Magnetization steps of spins 1/2 on a Möbius ladder with 6 rungs

All 12 sites have spin s = 1/2. H = Σ J Sᵢ·Sⱼ over 18 bonds:
J = 1 on the path 1–2–…–12, 1–7, 1–12, 2–8, 3–9, 4–10, 5–11, 6–12
Bound the lowest energy E(S) of each total spin. With M the total Sᶻ, which M are provably the ground state's in H − hM?

Bounds on E(S) are rounded outwards (lower ones down, upper ones up), and the largest ε is rounded up. Gaps, steps and percentages come from the printed numbers.

The polarized state has E(6) = 18×0.25 = 4.5. A magnon Σ uᵢS⁻ᵢ lowers this by ε if εuᵢ = Σⱼ J sⱼ(uᵢ − uⱼ). Here Σⱼ J sⱼ is 1.5 on every site, which leads to ε(ε − 1/2)²(ε − 3/2)²(ε − 2)³(ε² − 4ε + 13/4)² = 0. The largest ε is the top root of ε² − 4ε + 13/4, just under 2.8661 (2-fold). Magnons are bosons whose hard cores and SᶻSᶻ repulsion (J > 0) only raise the energy, so E(6 − k) ≥ 4.5 − 2.8661k, and ε is the saturation field.

For S = 3, split H − 2M into solvable pieces and their symmetry images, whose minima add up to a lower bound. S(A) sums the spins on the sites A, and a ⊗ b → c gives the sizes of two spins and of their sum. M′ is a piece's own M:
  0.5 S₁·S₂ − 0.5M′ is least at 1/2 ⊗ 1/2 → 0: 0.5×(−0.75) − 0.5×0 = −0.375 [12 images]
  0.5 S(1,6)·S(7,12) − 0.5M′ is least at 1 ⊗ 1 → 0: 0.5×(−2) − 0.5×0 = −1 [6 images]
Bonds in several pieces get their full J: 2×0.5 = 1 on 1–2, 1–7 (and bonds equivalent by symmetry). The pieces' fields total 4×0.5 = 2 on every site. The sum is −12×0.375 − 6×1 = −10.5, so at M = S, E(S) ≥ −10.5 + 2S.

A moment bound minimizes ⟨H⟩ requiring only ⟨O†O⟩ ≥ 0 for spin polynomials O of a given degree (at degree 3, scalars and vectors on connected sites), and that S² acts as S(S+1) in the moments used. From degree 2 it also uses two facts about a sector's lowest state: ⟨[H, Sᵢ·Sⱼ×Sₖ]⟩ = 0, and ⟨[O, [H, O]]⟩ ≥ 0 for O = Σ c Sᵢ·Sⱼ. At S = 3 the sizes are 6 (<0.1 s), 90 (0.1 s) and 306 (0.3 s) moments. Certified bounds on E(S), with the pieces retuned for each S:
S | multiplets | magnons ≥ | pieces ≥ | degree 1 ≥ | degree 2 ≥ | degree 3 ≥ | trial ≤
5 | 11 | 1.633 | 1.500 | −5.130 | 1.633 | 1.633 | 1.634
4 | 54 | −1.233 | −1.500 | −7.518 | −1.203 | −1.124 | −0.978
3 | 154 | −4.099 | −4.500 | −9.429 | −3.511 | −3.417 | −3.152
2 | 275 | −6.965 | −6.500 | −10.862 | −5.200 | −5.128 | −4.830
1 | 297 | −9.831 | −7.500 | −11.817 | −6.345 | −6.257 | −6.027
0 | 132 | −12.697 | −7.500 | −12.295 | −6.873 | −6.851 | −6.847

Relative to the spectrum's width, about 4.5 + 6.847 = 11.347, the worst gaps to the trial energies are 52% for magnons (at S = 0), 15% for pieces (at S = 2), 60% for degree 1 (at S = 5), 3.3% for degree 2 (at S = 2) and 2.6% for degree 3 (at S = 2).

M = S is lowest wherever its trial energy − hS is below the lower bound − hS′ of every other spin S′. That proves these steps below saturation:
  M = 0 between h = 0 and −6.257 + 6.847 = 0.59
  M = 1 between h = −6.027 + 6.851 = 0.824 and −5.128 + 6.027 = 0.899
  M = 3 between h = −3.152 + 5.128 = 1.976 and −1.124 + 3.152 = 2.028
  M = 4 between h = −0.978 + 3.417 = 2.439 and 1.633 + 0.978 = 2.611
  M = 5 between h = 1.634 + 1.124 = 2.758 and 4.5 − 1.634 = 2.866
The widest of these, at M = 0, spans 21% of the saturation field. The table leaves M = 2 undecided.